A ferromagnet with one antiferromagnetic bond on a graph of six sites and eight bonds

For spins ½, Dᵢⱼ = 1/4 − Sᵢ·Sⱼ projects a pair on its singlet. Up to which K is the polarized state, of energy 0, a ground state?
  (a) H = 4D₁₂ + 2D₁₄ + 4D₂₅ + 4D₃₅ + D₄₅ + 4D₄₆ + 2D₅₆ − K·D₁₃
  (b) H = D₁₂ + D₁₃ + D₁₄ + D₂₅ + D₄₅ + D₄₆ + D₅₆ − K·D₃₅
  (c) H = 4D₁₂ + 4D₁₃ + 2D₁₄ + 2D₂₅ + D₄₅ + 4D₄₆ + D₅₆ − K·D₃₅
  (d) H = 4D₁₂ + 4D₁₃ + 3D₁₄ + 4D₂₅ + 2D₄₅ + 2D₄₆ + 4D₅₆ − K·D₃₅

Bounds are rounded outwards (lower ones down, upper ones up).

(a) By the octopus inequality of Caputo, Liggett and Richthammer, a star of positive couplings obeys Σᵢ JᵢDₖᵢ ≥ Σ JᵢJⱼDᵢⱼ/ΣJ, summed over the pairs of its ends, just as a star of conductances equals a mesh. Remove sites 2, 6, 4 and 5 in turn:
  4D₁₂ + 4D₂₅ ≥ 2D₁₅
  4D₄₆ + 2D₅₆ ≥ (4/3)D₄₅, making (7/3)D₄₅
  2D₁₄ + (7/3)D₄₅ ≥ (14/13)D₁₅, making (40/13)D₁₅
  (40/13)D₁₅ + 4D₃₅ ≥ (40/23)D₁₃
So H ≥ (40/23 − K)D₁₃, whatever the number of flipped spins.

One flipped spin with amplitudes cᵢ has 2⟨ψ|Dᵢⱼ|ψ⟩ = (cᵢ − cⱼ)². Take the network's voltages, in reverse order: c₁ = 46, c₃ = 0,
  c₅ = (13c₃ + 10c₁)/23 = 20
  c₄ = (6c₁ + 7c₅)/13 = 32
  c₆ = (2c₄ + c₅)/3 = 28
  c₂ = (c₁ + c₅)/2 = 33
Then 2⟨ψ|H|ψ⟩ = 4·13² + 2·14² + 4·13² + 4·20² + 12² + 4·4² + 2·8² − 46²K = 3680 − 2116K. The threshold is exactly K = 40/23 ≈ 1.7391.

Subtracting the mean of c leaves this unchanged, and makes the squared norm 5413 − 159²/6 = 2399/2. At K = 2, then, the ground-state energy is at least 40/23 − 2 = −6/23 ≥ −0.2609 and at most (3680 − 4232)/(2·(2399/2)) = −552/2399 ≤ −0.2300. Numerically (uncertified) it is −0.231.

(b) Remove sites 2, 6, 4 and 1 in turn:
  D₁₂ + D₂₅ ≥ (1/2)D₁₅
  D₄₆ + D₅₆ ≥ (1/2)D₄₅, making (3/2)D₄₅
  D₁₄ + (3/2)D₄₅ ≥ (3/5)D₁₅, making (11/10)D₁₅
  D₁₃ + (11/10)D₁₅ ≥ (11/21)D₃₅
So H ≥ (11/21 − K)D₃₅.

The voltages are c₃ = 21, c₅ = 0,
  c₁ = (10c₃ + 11c₅)/21 = 10
  c₄ = (2c₁ + 3c₅)/5 = 4
  c₆ = (c₄ + c₅)/2 = 2
  c₂ = (c₁ + c₅)/2 = 5
Then 2⟨ψ|H|ψ⟩ = 5² + 11² + 6² + 5² + 4² + 2² + 2² − 21²K = 231 − 441K. The threshold is exactly K = 11/21 ≈ 0.5238.

The squared norm becomes 586 − 42²/6 = 292. At K = 1, then, the ground-state energy is at least 11/21 − 1 = −10/21 ≥ −0.4762 and at most (231 − 441)/(2·292) = −105/292 ≤ −0.3595. Numerically it is −0.380.

(c) Remove sites 2, 6, 4 and 1 in turn:
  4D₁₂ + 2D₂₅ ≥ (4/3)D₁₅
  4D₄₆ + D₅₆ ≥ (4/5)D₄₅, making (9/5)D₄₅
  2D₁₄ + (9/5)D₄₅ ≥ (18/19)D₁₅, making (130/57)D₁₅
  4D₁₃ + (130/57)D₁₅ ≥ (260/179)D₃₅
So H ≥ (260/179 − K)D₃₅.

The voltages are c₃ = 179, c₅ = 0,
  c₁ = (114c₃ + 65c₅)/179 = 114
  c₄ = (10c₁ + 9c₅)/19 = 60
  c₆ = (4c₄ + c₅)/5 = 48
  c₂ = (2c₁ + c₅)/3 = 76
Then 2⟨ψ|H|ψ⟩ = 4·38² + 4·65² + 2·54² + 2·76² + 60² + 4·12² + 48² − 179²K = 46540 − 32041K. The threshold is exactly K = 260/179 ≈ 1.4525.

The squared norm becomes 56717 − 477²/6 = 37591/2. At K = 2, then, the ground-state energy is at least 260/179 − 2 = −98/179 ≥ −0.5475 and at most (46540 − 64082)/(2·(37591/2)) ≤ −0.4666. Numerically it is −0.480.

(d) Remove sites 2, 6, 4 and 1 in turn:
  4D₁₂ + 4D₂₅ ≥ 2D₁₅
  2D₄₆ + 4D₅₆ ≥ (4/3)D₄₅, making (10/3)D₄₅
  3D₁₄ + (10/3)D₄₅ ≥ (30/19)D₁₅, making (68/19)D₁₅
  4D₁₃ + (68/19)D₁₅ ≥ (17/9)D₃₅
So H ≥ (17/9 − K)D₃₅.

The voltages are c₃ = 72, c₅ = 0,
  c₁ = (19c₃ + 17c₅)/36 = 38
  c₄ = (9c₁ + 10c₅)/19 = 18
  c₆ = (c₄ + 2c₅)/3 = 6
  c₂ = (c₁ + c₅)/2 = 19
Then 2⟨ψ|H|ψ⟩ = 4·19² + 4·34² + 3·20² + 4·19² + 2·18² + 2·12² + 4·6² − 72²K = 9792 − 5184K. The threshold is exactly K = 17/9 ≈ 1.8889.

The squared norm becomes 7349 − 153²/6 = 6895/2. At K = 2, then, the ground-state energy is at least 17/9 − 2 = −1/9 ≥ −0.1112 and at most (9792 − 10368)/(2·(6895/2)) = −576/6895 ≤ −0.0835. Numerically it is −0.084.